A Delsarte–Yudin test of the roots of A₄ as a ground state of 1/(r² + 1) on S³

N = 20 classical particles lie on the unit sphere in ℝ⁴, and r is the chord between two. The energy E sums 1/(r² + 1) over all 190 pairs, and E₀ is its minimum. The candidate is the roots of A₄, normalized.

Bounds are rounded outwards (lower ones down, upper ones up) after allowing for numerical error, which can move even a round value. Unlike other decimals, differences from a bound (also as percentages) use its printed value.

The Coxeter number is 5, so there are 4 × 5 roots. Each has its negative, 2 × 5 − 4 = 6 roots at 60°, as many at 120°, and the rest at 90°.

With t = x·y = 1 − r²/2, a pair has f(t) = 1/(3 − 2t). The zonal polynomials of S³ are P₁ = t, P₂ = (4t² − 1)/3, P₃ = 2t³ − t, P₄ = (16t⁴ − 12t² + 1)/5, P₅ = (16t⁵ − 16t³ + 3t)/3, … Decimals are calculated from unrounded values, and then rounded.
t | partners n | f | P₂ | P₃ | P₄ | P₅
−1 | 1 | 1/5 | 1 | −1 | 1 | −1
−1/2 | 6 | 1/4 | 0 | 1/4 | −1/5 | 0
0 | 6 | 1/3 | −1/3 | 0 | 1/5 | 0
1/2 | 6 | 1/2 | 0 | −1/4 | −1/5 | 0
So E/N = ½ Σ n f = 67/20. The candidate's structure factors S_k = 1 + Σ n P_k are S₁ = 0, S₂ = 0, S₃ = 0, S₄ = 4/5, S₅ = 0, so it's a 3-design. Any configuration's S_k are sums of squares, and for h = Σ c_k P_k,
2E/N = 20c₀ − h(1) + Σ n (f − h) + Σ_(k≥1) c_k S_k.
A bound needs h ≤ f and c₁, c₂, … ≥ 0.

Interpolating f at its own −1, −1/2, −1/2, 0, 0, 1/2, 1/2 gives Newton coefficients 1/5, 1/10, 1/20, 1/30, 1/45, 1/45, 1/45, and h = 1097/2880 + (83/288) P₁ + (77/480) P₂ + (11/144) P₃ + (1/32) P₄ + (1/96) P₅ + (7/2880) P₆. It proves E₀/N ≥ 3.3340, and misses the candidate by (c₄S₄ + c₆S₆)/2 ≈ 0.0160.

In an ideal 4-design, the 19 partners would have Σt = −1, Σt² = 4, Σt³ = −1, Σt⁴ = 3/2. Radau quadrature puts them at −1 and the roots of 6t² − 1, that is at −1, −0.4082, 0.4082, with weights 1, 9, 9. Let h touch f nearby. The divided differences of f at −1, −2/5, −2/5, 2/5, 2/5 are
order 0: 1/5, 5/19, 5/19, 5/11, 5/11
order 1: 2/19, 50/361, 50/209, 50/121
order 2: 20/361, 500/3971, 500/2299
order 3: 200/3971, 5000/43681
order 4: 2000/43681
Newton's products expand as
t + 1 = 1 + P₁
(t + 1)(t + 2/5) = 13/20 + (7/5) P₁ + (3/4) P₂
(t + 1)(t + 2/5)² = 61/100 + (73/50) P₁ + (27/20) P₂ + (1/2) P₃
(t + 1)(t + 2/5)²(t − 2/5) = 121/1000 + (119/250) P₁ + (297/400) P₂ + (7/10) P₃ + (5/16) P₄
So h = 7496/19855 + (12150/43681) P₁ + (30/209) P₂ + (2500/43681) P₃ + (625/43681) P₄. The slack f − h = (2000/43681)(t + 1)(t + 2/5)²(t − 2/5)²/(3/2 − t) is nonnegative on [−1, 1). Hence E₀/N ≥ (20c₀ − h(1))/2 = (20 × 7496/19855 − 190181/218405)/2, and
3.3399 ≤ E₀/N ≤ 3.3500.

These bounds differ by 0.0101, which is 3.6% of the 0.279 saved over random positions. Of the slack, 2.8% comes from t = −1/2, 23.4% from t = 0, 16.7% from t = 1/2 and 57.1% from S₄. The candidate is not a ground state: numerical descent reaches a verified E/N ≤ 3.3416, which is below the candidate's E/N by 0.00840, or 83% of the gap. So 3.3399 ≤ E₀/N ≤ 3.3416.

Lower degrees give 3.05 (degree 1, contacts at −0.053), 3.24 (degree 2, contacts at −1, 0.167) and 3.329 (degree 3, contacts at −0.558, 0.358).